Ground-space overlaps and the gap of a qutrit chain with a matrix-product ground state

On an infinite chain with the states |0⟩, |1⟩, |2⟩, Ω has amplitudes ⋯A(s₁)A(s₂)⋯, where
A(0) = [[1,0,0], [0,2,0], [0,0,2]]
A(1) = [[0,0,0], [2,0,0], [0,−1,0]]
A(2) = [[0,2,0], [0,0,2], [0,0,0]]
In H = Σhᵢ, each h projects 3 adjacent sites on the kernel of their density matrix in Ω. Bound the bulk gap Δ.

All bounds are rounded outwards (lower ones down, upper ones up). Percentages come from the printed bounds.

The entries of A(s₁)A(s₂)A(s₃) give the 3-site states that occur in Ω:
(1,1): |000⟩ + 4|021⟩ + 8|201⟩ + 4|210⟩
(1,2): 2|002⟩ + 4|020⟩ + 8|200⟩ + 8|212⟩ − 4|221⟩
(1,3): 4|022⟩ + 8|202⟩ + 8|220⟩
(2,1): 8|001⟩ + 4|010⟩ + 2|100⟩ + 8|121⟩ − 4|211⟩
(2,2): 8|000⟩ + 8|012⟩ − 4|021⟩ + 4|102⟩ + 8|120⟩ − 4|201⟩ − 4|210⟩
(2,3): 8|002⟩ + 8|020⟩ + 8|122⟩ + 8|200⟩ − 4|212⟩
(3,1): −4|011⟩ − 4|101⟩ − 2|110⟩
(3,2): −4|001⟩ − 4|010⟩ − 4|100⟩ − 4|112⟩ + 2|121⟩
(3,3): 8|000⟩ − 4|012⟩ − 4|102⟩ − 4|120⟩
They span 9 of 27 dimensions. Products of length 2 span all 3×3 matrices and 3 sites have exactly 9 zero-energy states. So on any longer stretch those differ only by their end indices, and Ω is the infinite chain's only one.

Lower bounds. Let εₘ be the least nonzero level of m consecutive terms with open ends. Terms more than 2 apart commute, so their products are ≥ 0, and ‖h‖ ≤ 1. Squaring the block and adding its translates, as Knabe did, then gives Δ ≥ (mεₘ − 2²)/(m − 2), which no length below makes positive. A semidefinite program also finds a γ for which H² − γH splits into positive m-term pieces and positive distant products, so Δ ≥ γ.
m | largest matrix | εₘ ≥ | unknowns in the program | γ | seconds
3 | 51 | 0.0671 | 458 | fails (≈ −0.26) | 0.2
4 | 141 | 0.0758 | 4210 | 0.0916 | 18
5 | 393 | 0.0885 | – | not run | 0.4

The transfer map E(X) = ΣA(s)XA(s)ᵀ is [[1,4,0], [4,4,4], [0,1,4]] on X₁₁,X₂₂,X₃₃, [[2,4], [−2,4]] on X₁₂,X₂₃ (likewise transposed) and 2 on X₁₃ (likewise transposed). From (x + 2)(x − 2)²(x² − 6x + 16)²(x² − 11x + 26) = 0 its top eigenvalue is λ = (11 + √17)/2, with left eigenvector L = diag(1, 1.640, 1.842) and right R = diag(1, 1.640, 0.4606). The next in modulus is 4.00e^(±0.23πi), so the correlation length is 1.57.

Inner products of n-site ground states are entries of Eⁿ, here block by block:
E²: [[17,20,16], [20,36,32], [4,8,20]]; [[−4,24], [−12,8]]; 4
E³: [[97,164,144], [164,256,272], [36,68,112]]; [[−56,80], [−40,−16]]; 8
They fix δ = ‖G_XY G_YZ − G_XYZ‖, where G projects on the zero-energy states of adjacent stretches X, Y, Z. Following Fannes, Nachtergaele and Werner, cover the chain by blocks XY of m terms, s = |X| = |Z| sites apart. Each is at least εₘ(1 − G), and those projectors add up to an operator with gap at least 1 − 2δ. Averaging over the s placements gives Δ ≥ (s/m)εₘ(1 − 2δ):
3+2+3 sites: δ ≤ 0.589, no bound
3+3+3 sites: δ ≤ 0.273, Δ ≥ (3/4)·0.0758·0.454 ≥ 0.0258
4+3+4 sites: δ ≤ 0.262, Δ ≥ (4/5)·0.0885·0.476 ≥ 0.0337
Nachtergaele's martingale method instead sorts an excitation by the leftmost site Z at which it leaves the ground space. If YZ has n sites and m terms, X is infinite and δ√n < 1, then Δ ≥ εₘ(1 − δ√n)²/m:
∞+4+1 sites: δ ≤ 0.111, δ√5 ≤ 0.249, Δ ≥ 0.0671·0.751²/3 ≥ 0.0126
∞+5+1 sites: δ ≤ 0.0784, δ√6 ≤ 0.193, Δ ≥ 0.0758·0.807²/4 ≥ 0.0123
∞+6+1 sites: δ ≤ 0.0453, δ√7 ≤ 0.12, Δ ≥ 0.0885·0.88²/5 ≥ 0.0137

One site has density matrix [[0.442,0,0], [0,0.279,0], [0,0,0.279]]. A single mode Σₓe^(ikx)(Oₓ − ⟨O⟩)Ω is orthogonal to Ω, so Δ is at most its energy f/S, where f and S are the Fourier sums over all x of ⟨O₀†HOₓ⟩ and of the connected Cₓ = ⟨O₀†Oₓ⟩. Cₓ and S come from unrounded values. Leaving out each O that repeats a bound:
O | ⟨O⟩ | C₀, C₁, C₂ | f | k | S | Δ ≤
|0⟩⟨0| | 0.442 | 0.247, 0.0270, −0.00305 | 0.4829 − 0.1073 cos k − 0.1258 cos 2k | 0 | 0.3012 | 0.830
|0⟩⟨1| | 0 | 0.279, 0.0971, 0.00165 | 0.434 + 0.184 cos k + 0.00232 cos 2k | π/3 | 0.432 | 1.22
|1⟩⟨0| | 0 | 0.442, 0.0971, 0.00165 | 0.5925 − 0.1330 cos k − 0.008921 cos 2k | 0 | 0.5309 | 0.849
|1⟩⟨2| | 0 | 0.279, −0.0829, −0.0219 | 0.4830 − 0.4060 cos k + 0.006267 cos 2k | π/3 | 0.2307 | 1.21
Optimizing a plane wave of one tensor that replaces the A's on 1, 2, 3, 4 sites (18, 54, 162, 486 parameters, 2 s) gives Δ ≤ 0.269, 0.253, 0.233, 0.226 at k = 5π/24, 5π/24, 3π/16, 3π/16.

So 0.0916 ≤ Δ ≤ 0.226, a width of 59% of the upper bound. Overlapping blocks reach 15% of the upper bound, and the martingale method 6.1%.